Two-electron density-matrix bounds for CBr, (9e, 7o)

The bond length is set to 1.82 Å. H is the Coulomb Hamiltonian of 9 electrons in the 7 natural orbitals of a ²B₁ CASSCF/cc-pVTZ solution, with 16 inner orbitals (9 a₁, 1 a₂, 3 b₁, 3 b₂) kept full. This finite model is defined by its integrals in double precision, and its lower bounds say nothing about the continuum.

Orbitals (C2v labels; main atomic weights):
1 (b₁): Br 4pπ
2 (b₂): π; Br 4p 88%, C 2p 12%
3 (a₁): σ; Br 4p 47%, C 2s 42%
4 (a₁): σ on C; C 2s 47%, C 2p 37%
5 (b₁): C 2pπ
6 (b₂): π*; C 2p 87%, Br 4p 12%
7 (a₁): σ*; C 2p 48%, Br 4p 34%

The determinant Φ with occupations |2222100⟩ and unpaired spins up lies at −2610.1876 hartree. E is H's lowest doublet eigenvalue, in millihartree (mEh) from there, and −E will be called the correlation energy. How closely does each positivity condition bound E, and what does it forbid?

Energy bounds are rounded outwards (lower ones down, upper ones up). The gaps and percentages that follow come from the printed numbers, and are rounded down where marked ≥.

⟨H⟩ is linear in the one- and two-electron density matrices (the moments), so its minimum under conditions that every state obeys is a lower bound, here certified in interval arithmetic. The minimizing moments are called the optimum. With annihilators a, occupations n = a†a and their total N, ⟨B†B⟩ ≥ 0 for any linear combination B of monomials aa (D), a†a† (Q) or a†a (G). For aaa (T1) or a†aa (T2), the three-electron terms cancel in ⟨B†B + BB†⟩ ≥ 0. With S_z = S = 1/2, the sum rules are ⟨X(N↑ − 5)⟩ = ⟨X(N↓ − 4)⟩ = ⟨XS₊⟩ = 0 for X = 1 or a†a. They fix 10 ↑↑, 20 ↑↓ and 6 ↓↓ electron pairs, and 1, 6 and 3 hole pairs. The 503 distinct moments fill blocks of these sizes.
operators | A₁ | A₂ | B₁ | B₂
D, Q, ΔS_z = 0 | 17 | 8 | 12 | 12
D, Q, ΔS_z = ±1 | 5 | 4 | 6 | 6
G, ΔS_z = 0 | 34 | 16 | 24 | 24
G, ΔS_z = ±1 | 17 | 8 | 12 | 12
T1, ΔS_z = ±1/2 | 39 | 36 | 36 | 36
T1, ΔS_z = ±3/2 | 7 | 12 | 8 | 8
T2, ΔS_z = ±1/2 | 138 | 108 | 122 | 122
T2, ΔS_z = ±3/2 | 39 | 36 | 36 | 36

H couples Φ by V = 70 mEh to a function with occupations |2220120⟩ that lies Δ = 433 above it, so those two alone reach about Δ/2 − √(V² + Δ²/4) = −11. Full CI (124 ²B₁ functions) gives a state Ψ with the leading weights |2222100⟩ 0.939, |2220120⟩ 0.016, |2121111⟩ 0.0079, |2211120⟩ 0.0052, |2112111⟩ 0.0045, |2220102⟩ 0.0043 and occupations 1.991, 1.975, 1.972, 1.940, 1.008, 0.070, 0.044. Ψ proves E ≤ −59.030 and is numerically exact, so a lower bound's gap to that is its own slack. Among cheaper upper bounds, CISD (38 functions) gives −54.8, CISDT (87 functions) gives −58.04 and CISDTQ (119 functions) gives −58.985, with excitations counted by orbital occupations.

In the ladder, Pauli caps each spin orbital at one electron. An eigenvalue is the least value of a condition's mean square over B with coefficients of norm 1, and the last column has those below −10⁻⁵ of the next two conditions, at each optimum.
conditions | E ≥ | gap | gap over −E | seconds | eigenvalues
D | −4066 | 4006.97 | 6788% | 0.3 | Q −3.3, G −15
D+Pauli | −3354 | 3294.97 | 5582% | 0.2 | Q −1.0, G −6.4
DQ | −229.7 | 170.67 | 289% | 0.3 | G −0.78, T1 −0.24
DG | −86.0 | 26.97 | 46% | 0.5 | Q −0.070, T1 −0.056
DQG | −64.10 | 5.07 | 8.6% | 0.6 | T1 −0.0071, T2 −0.011
DQG+T1 | −61.90 | 2.87 | 4.9% | 1.2 | T2 −0.0030
DQG+T2 | −59.273 | 0.243 | 0.41% | 5.0 | –
DQG+T1+T2 | −59.273 | 0.243 | 0.41% | 5.8 | –

D alone lets orbital 4 [σ on C] hold 4.26 electrons, and Pauli closes 18% of the D gap.

The D+Pauli optimum violates Q, for example on orbitals 4 [σ on C] and 6 [π*]. For B = a†₄↑a†₆↑, B†B = (1−n₄↑)(1−n₆↑) = 1 − n₄↑ − n₆↑ + n₄↑n₆↑ has the mean 0.009 in Ψ, but −0.953 in that optimum. In all, Q closes 95% of the D+Pauli gap. Imposing this inequality alone gives E ≥ −3336, or 0.6% of the gain from Q. All of Q on these 2 orbitals gives E ≥ −3290, or 2.0% of that gain.

The DQ optimum violates G, for example on orbitals 1 [Br 4pπ], 4 [σ on C], 5 [C 2pπ] and 7 [σ*]. Take B₁ = a†₅↓a₁↓, B₂ = a†₄↑a₇↑ and B₃ = a†₄↓a₇↓.
rounded mean of | Ψ | DQ
B₁†B₁ = n₁↓(1−n₅↓) = n₁↓ − n₁↓n₅↓ | 0.989 | 0.823
B₂†B₂ = (1−n₄↑)n₇↑ = n₇↑ − n₄↑n₇↑ | 0.012 | 0.097
B₃†B₃ = (1−n₄↓)n₇↓ = n₇↓ − n₄↓n₇↓ | 0.011 | 0.097
B₁†B₂ = a†₁↓a₅↓a†₄↑a₇↑ = a†₁↓a†₄↑a₇↑a₅↓ | −0.037 | −0.281
B₁†B₃ = a†₁↓a₅↓a†₄↓a₇↓ = a†₁↓a†₄↓a₇↓a₅↓ | −0.033 | −0.288
B₂†B₃ = a†₇↑a₄↑a†₄↓a₇↓ = −a†₄↓a†₇↑a₇↓a₄↑ | 0.005 | 0.008
For B = B₁ + 2B₂ + 2B₃, the last column gives ⟨B†B⟩ = 0.823 + 4×0.097 + 4×0.097 − 4×0.281 − 4×0.288 + 8×0.008 = −0.613, against 0.841 in Ψ. In all, G closes 97% of the DQ gap. Imposing this 3×3 block alone gives E ≥ −227.3, or 1.4% of the gain from G. All of G on these 4 orbitals gives E ≥ −211.7, or 11% of that gain.

The DG optimum violates Q, for example on orbitals 1 [Br 4pπ] and 5 [C 2pπ]. Take B₁ = a†₁↑a†₁↓ and B₂ = a†₁↓a†₅↑.
rounded mean of | Ψ | DG
B₁†B₁ = (1−n₁↑)(1−n₁↓) = 1 − n₁↑ − n₁↓ + n₁↑n₁↓ | 0.000 | −0.002
B₂†B₂ = (1−n₁↓)(1−n₅↑) = 1 − n₁↓ − n₅↑ + n₁↓n₅↑ | 0.000 | −0.004
B₁†B₂ = (1 − n₁↓)a†₅↑a₁↑ | 0.000 | −0.018
The last column's −0.004 for B₂ is already impossible, and the cross term makes it worse. For B = B₁ + B₂, ⟨B†B⟩ = −0.002 − 0.004 − 2×0.018 = −0.042, against 0.000 in Ψ. In all, Q closes 81% of the DG gap. Imposing this 2×2 block alone gives E ≥ −85.0, or 4.6% of the gain from Q. All of Q on these 2 orbitals gives E ≥ −84.3, or 7.8% of that gain.

The DQG optimum violates T1, for example on orbitals 2 [π], 3 [σ], 4 [σ on C], 6 [π*] and 7 [σ*]. Take B₁ = a₇↑a₃↑a₂↓ and B₂ = a₆↓a₄↑a₃↑ (braces are anticommutators).
rounded mean of | Ψ | DQG
{B₁†, B₁} = n₂↓n₃↑n₇↑ + (1−n₂↓)(1−n₃↑)(1−n₇↑) = 1 − n₂↓ − n₃↑ − n₇↑ + n₂↓n₃↑ + n₂↓n₇↑ + n₃↑n₇↑ | 0.0107 | 0.0068
{B₂†, B₂} = n₃↑n₄↑n₆↓ + (1−n₃↑)(1−n₄↑)(1−n₆↓) | 0.0067 | 0.0040
{B₁†, B₂} = −[n₃↑ + (1−n₃↑)]a†₂↓a†₇↑a₆↓a₄↑ = −a†₂↓a†₇↑a₆↓a₄↑ | 0.0070 | 0.0071
In the last column the cross term's size exceeds the Cauchy–Schwarz limit √(0.0068×0.0040) = 0.0052. For B = B₁ − B₂, ⟨B†B + BB†⟩ = 0.0068 + 0.0040 − 2×0.0071 = −0.0034, against 0.0034 in Ψ. In all, T1 closes 43% of the DQG gap. Imposing this 2×2 block alone gives E ≥ −64.06, or 1.8% of the gain from T1. All of T1 on these 5 orbitals gives E ≥ −62.86, or 56% of that gain.

The DQG optimum violates T2, for example on orbitals 1 [Br 4pπ], 3 [σ], 4 [σ on C], 5 [C 2pπ] and 7 [σ*]. Take B₁ = a†₅↓a₇↑a₃↑ and B₂ = a†₁↓a₄↑a₃↑.
rounded mean of | Ψ | DQG
{B₁†, B₁} = n₃↑(1−n₅↓)n₇↑ + (1−n₃↑)n₅↓(1−n₇↑) = n₅↓ − n₃↑n₅↓ + n₃↑n₇↑ − n₅↓n₇↑ | 0.0104 | 0.0071
{B₂†, B₂} = (1−n₁↓)n₃↑n₄↑ + n₁↓(1−n₃↑)(1−n₄↑) | 0.0054 | 0.0048
{B₁†, B₂} = [n₃↑ + (1−n₃↑)]a†₁↓a†₇↑a₅↓a₄↑ = a†₁↓a†₇↑a₅↓a₄↑ | −0.0066 | −0.0079
In the last column the cross term's size exceeds the Cauchy–Schwarz limit √(0.0071×0.0048) = 0.0058. For B = B₁ + B₂, ⟨B†B + BB†⟩ = 0.0071 + 0.0048 − 2×0.0079 = −0.0039, against 0.0026 in Ψ. In all, T2 closes 95% of the DQG gap. Imposing this 2×2 block alone gives E ≥ −64.07, or 0.6% of the gain from T2. All of T2 on these 5 orbitals gives E ≥ −62.50, or 33% of that gain.

The DQG+T1 optimum violates T2, for example on orbitals 3 [σ], 4 [σ on C] and 7 [σ*]. Take B₁ = a†₇↑a₄↓a₃↓, B₂ = a†₄↑a₇↓a₃↓ and B₃ = a†₃↑a₇↓a₃↓.
rounded mean of | Ψ | DQG+T1
{B₁†, B₁} = n₃↓n₄↓(1−n₇↑) + (1−n₃↓)(1−n₄↓)n₇↑ = n₇↑ + n₃↓n₄↓ − n₃↓n₇↑ − n₄↓n₇↑ | 0.94579 | 0.94520
{B₂†, B₂} = n₃↓(1−n₄↑)n₇↓ + (1−n₃↓)n₄↑(1−n₇↓) | 0.00733 | 0.00635
{B₃†, B₃} = (1−n₃↑)n₃↓n₇↓ + n₃↑(1−n₃↓)(1−n₇↓) | 0.00559 | 0.00355
{B₁†, B₂} = −[n₃↓ + (1−n₃↓)]a†₄↑a†₄↓a₇↓a₇↑ = −a†₄↑a†₄↓a₇↓a₇↑ | 0.06452 | 0.06780
{B₁†, B₃} = −[n₃↓ + (1−n₃↓)]a†₃↑a†₄↓a₇↓a₇↑ = −a†₃↑a†₄↓a₇↓a₇↑ | 0.03064 | 0.02996
{B₂†, B₃} = −[n₃↓n₇↓ − (1−n₃↓)(1−n₇↓)]a†₃↑a₄↑ = (1 − n₃↓ − n₇↓)a†₃↑a₄↑ | 0.00413 | 0.00465
For B = B₁ − 16B₂ + 13B₃, the last column gives ⟨B†B + BB†⟩ = 0.94520 + 256×0.00635 + 169×0.00355 − 32×0.06780 + 26×0.02996 − 416×0.00465 = −0.15429, against 0.78090 in Ψ. In all, T2 closes 92% of the DQG+T1 gap. Imposing this 3×3 block alone gains next to nothing. All of T2 on these 3 orbitals gives E ≥ −61.71, or 7.2% of the gain from T2.

The optima's moments, here and above, are uncertified. In this selection, n with no arrow counts both spins, and S is an orbital's spin.
rounded mean of | Ψ | DQG+T1+T2 | DQG+T1 | DQG | DQ
n₁ | 1.991 | 1.991 | 1.989 | 1.989 | 1.831
n₂ | 1.975 | 1.974 | 1.970 | 1.968 | 1.716
n₃ | 1.972 | 1.971 | 1.971 | 1.968 | 1.943
n₄ | 1.940 | 1.939 | 1.932 | 1.930 | 1.776
n₅ | 1.008 | 1.008 | 1.004 | 1.010 | 1.151
n₆ | 0.070 | 0.072 | 0.085 | 0.084 | 0.353
n₇ | 0.044 | 0.044 | 0.049 | 0.050 | 0.231
a†₆↑a†₆↓a₄↓a₄↑ | −0.124 | −0.124 | −0.126 | −0.131 | −0.124
a†₇↑a†₇↓a₄↓a₄↑ | −0.065 | −0.065 | −0.068 | −0.065 | −0.252
a†₇↑a†₇↓a₃↓a₃↑ | −0.064 | −0.064 | −0.074 | −0.085 | −0.117
S₂·S₆ | −0.011 | −0.011 | −0.011 | −0.011 | −0.117
S₄·S₇ | −0.008 | −0.008 | −0.009 | −0.011 | −0.015

So −59.273 ≤ E ≤ −59.030. CISD provably holds at least 54.8/64.10 ≥ 85.4% of the correlation energy by DQG, and 54.8/59.273 ≥ 92.4% by DQG+T1+T2.